Bounds on the charge gap of a cuboctahedron in the Hubbard model

The 12 sites have one orbital each, and the 24 bonds are 1–2–3, 4–5, 6–7, 8–9–10, 11–12, 1–3, 1–4, 1–5, 2–6, 2–8, 3–9, 3–10, 4–6, 4–7, 5–10, 5–12, 6–8, 7–11, 7–12, 8–11, 9–11 and 10–12. The Hamiltonian is H = −t Σ hᵢⱼ + U Σ nᵢ↑nᵢ↓, where hᵢⱼ = Σσ (c†ᵢσ cⱼσ + h.c.) hops along a bond. Here t = −1 and U = 12, so energies are in units of |t|.

E(N) is the lowest energy of this finite lattice model with N electrons and any spin. We bound Δ = E(13) + E(11) − 2E(12).

Bounds are rounded outwards (lower ones down, upper ones up, after a tiny safety margin that can shift even round values). Differences and percentages come from the printed numbers.

The one-electron levels are −2 (five times), 0 (three times), 2 (three times) and 4, so 12 free electrons leave an open shell, with two in the three orbitals at 0.

energy | N = 11 | N = 12 | N = 13 | second difference
free electrons | −20.000 | −20.000 | −20.000 | 0.000
least interaction energy | 0 | 0 | 12 | 12
best determinant found (upper bounds) | −4.922 | −2.683 | 7.053 | 7.497
Lanczos vector (upper bounds) | −6.534 | −3.774 | 4.651 | 5.665

The Lanczos vectors have spins 1/2, 0 and 1/2. To prove Δ > 0, lower bounds on E(11) and E(13) must add up to more than 2×(−3.774) = −7.548. For each N we minimize ⟨H⟩ over moments for which ⟨A†B⟩ is a positive semidefinite matrix and ⟨A†(Σnᵢ − N)⟩ = 0, averaging over the 48 permutations of the sites that preserve H, and verify the dual solution in interval arithmetic. For N = 11 and 13 every multiplet has a member with total Sᶻ = ½, so that is fixed too. Rung 0 draws A and B from 1, cᵢσ, nᵢ, nᵢ↑nᵢ↓, cᵢ↑cᵢ↓ and the spins Sᵢ, and each later rung adds a family, all together with adjoints, spin-rotated images and i ↔ j.

rung | added | most moments | seconds | E(11) ≥ | E(12) ≥ | E(13) ≥ | Δ ≥ | Δ ≤
0 | – | 43 | 0.2 | −20.001 | −20.001 | −8.001 | −20.454 | 38.119
1 | nᵢ↓cᵢ↑ on the 12 sites | 59 | 0.2 | −10.126 | −6.827 | 2.323 | −0.255 | 11.771
2 | Sᶻᵢcⱼ↑ + S⁻ᵢcⱼ↓ on the 24 bonds | 164 | 0.4 | −8.356 | −4.917 | 3.149 | 2.341 | 7.951
3 | Sᶻᵢcₖ↑ + S⁻ᵢcₖ↓ on the 36 pairs i, k two bonds apart | 480 | 4.0 | −8.043 | −4.474 | 3.596 | 3.101 | 7.065
4 | Sᵢ×Sⱼ on the 24 bonds | 503 | 4.1 | −8.043 | −4.474 | 3.596 | 3.101 | 7.065
5 | c†ᵢσ cⱼσ′ and cᵢσ cⱼσ′ on the 24 bonds | 676 | 7.2 | −7.981 | −4.474 | 3.681 | 3.248 | 7.065
6 | nᵢcⱼ↑ on the 24 bonds | 933 | 28 | −7.878 | −4.471 | 3.767 | 3.437 | 7.059
7 | S⁺ᵢcⱼ↓ on the 24 bonds | 1232 | 63 | −7.874 | −4.471 | 3.771 | 3.445 | 7.059

Rung 2 is the first to prove Δ > 0. By the last, 12 electrons are favoured over both 11 and 13 for every chemical potential between −3.774 + 7.874 = 4.100 and 3.771 + 3.774 = 7.545. Rung 3 shows that the determinants' 7.497 is too high. The last brackets on the three energies are 1.340, 0.697 and 0.880 wide, which makes that on Δ 3.614 wide, or 64% of the trial states' |Δ|.

Rung 7 gives these bounds when it is told less about the sector.

rung 7 with | E(11) ≥ | E(12) ≥ | E(13) ≥ | Δ ≥ | Δ ≤
no condition on Sᶻ | −7.904 | −4.471 | 3.727 | 3.371 | 7.059
only ⟨Σnᵢ⟩ = N | −7.904 | −4.471 | 3.726 | 3.370 | 7.059

These are some of the last rung's uncertified moments, with the symmetry-averaged trial states' in brackets.

moment | N = 11 | N = 12 | N = 13
⟨n₁⟩ | 0.917 (0.917) | 1.000 (1.000) | 1.083 (1.083)
Σ⟨nᵢ↑nᵢ↓⟩ | 0.265 (0.270) | 0.379 (0.314) | 1.309 (1.302)

Around other electron numbers, rung 7 gives:

N | E(N) ≥ | E(N) ≤ | Δ ≥ | trial Δ | Δ ≤
8 | −12.227 | −11.242 | – | – | –
9 | −11.567 | −10.386 | −1.620 | 0.454 | 2.816
10 | −10.165 | −9.076 | −1.289 | 1.232 | 3.410
11 | −7.874 | −6.534 | −1.568 | 0.218 | 2.898
12 | −4.471 | −3.774 | 3.445 | 5.665 | 7.059
13 | 3.771 | 4.651 | −0.474 | 1.366 | 3.126
14 | 13.299 | 14.442 | −1.381 | 0.453 | 2.739
15 | 23.732 | 24.686 | −1.634 | 0.046 | 1.954
16 | 34.439 | 34.976 | – | – | –